Making a bootstrap see the offset charge of a Cooper-pair box with Josephson energy −cos φ + 0.5 cos 2φ − 0.25 cos 3φ

An island has H = 4(n − g)² + V in units of e²/2C, with V = −cos φ + 0.5 cos 2φ − 0.25 cos 3φ and offset charge g = 0.2. The phase has period 2π, and n = −i d/dφ counts Cooper pairs, with no cut-off. Bound the ground energy E₀.

Bounds, including those on the charging energy, ε and the shift, are rounded outwards (lower ones down, upper ones up). Gaps and percentages come from the printed numbers.

The charging energy is 4n² − 1.6n + 0.16. With u = exp(iφ), n − g has the same commutators as n, so squares alone can't prove more than the ground energy at g = 0. But charges are integers, which makes P = n(n − 1) nonnegative.

Subtracting
  1.2n(n − 1)
leaves the charging energy 2.8n² − 0.4n + 0.16, which is at least 0.1457 for all real n. Its offset can only raise the energy, so E₀ ≥ 0.1457 + min ε, where ε is the local energy of any exp F under 2.8n² + V. Take
  F = 0.3 cos φ − 0.05 cos 2φ + 0.01 cos 3φ
  ∂F = −0.3 sin φ + 0.1 sin 2φ − 0.03 sin 3φ
  ε = −0.14126 − 0.0676 cos φ + 0.0408 cos 2φ − 0.082 cos 3φ + 0.0392 cos 4φ − 0.0084 cos 5φ + 0.00126 cos 6φ
A sum of squares proves ε ≥ −0.23, so E₀ ≥ −0.0843. On the charge states −1, 0, 1, 2,
  H = [5.76, −0.5, 0.25, −0.125; −0.5, 0.16, −0.5, 0.25; 0.25, −0.5, 2.56, −0.5; −0.125, 0.25, −0.5, 12.96],
and the vector (0.08, 1, 0.19, −0.01) gives E₀ ≤ 0.0243.

Level L imposes ⟨O†O⟩ ≥ 0 on products of up to L of V's exponentials, or up to L − 1 and one charge, and ⟨O†PO⟩ ≥ 0 on products of up to L − 1. The duals are checked exactly. The gap is the distance to the best upper bound, relative to the shift E₀(g) − E₀(0) ≈ 0.141.

L | free moments | lower bound without P | with P | gap | seconds
1 | 11 | −0.146 | −0.047 | 0.49 | 0.02
2 | 29 | −0.118896 | 0.022010 | 1.8×10⁻⁴ | 0.05
3 | 47 | −0.11889114 | 0.02203560 | 7.1×10⁻⁸ | 0.2

A trial state with |n| ≤ 30 gives E₀ ≤ 0.02203561. At g = 0, the last bound without P and a similar trial state put E₀(0) in [−0.11889114, −0.11889113], so the shift lies in [0.14092673, 0.14092675]. At level 2 the heaviest term with P is about 1.6 O†PO, with O ≈ 1 − 0.1u⁻¹, rounded to tenths and without any smaller terms.

kept at level 2 (selected cases) | lower bound | part of the full gain
no P | −0.1189 | 0%
only ⟨P⟩ ≥ 0 | −0.0135 | 74.8%
everything | 0.0220 | 100%

The last optimum without P has ⟨n⟩ = g and ⟨n(n − 1)⟩ = −0.13, which no integer charge allows.

As the offset varies:

g | E₀, from level 2 and a trial state
0.1 | [−0.083165, −0.083148]
0.3 | [0.187706, 0.187751]
0.4 | [0.38223, 0.38235]
0.5 | [0.491761, 0.491775]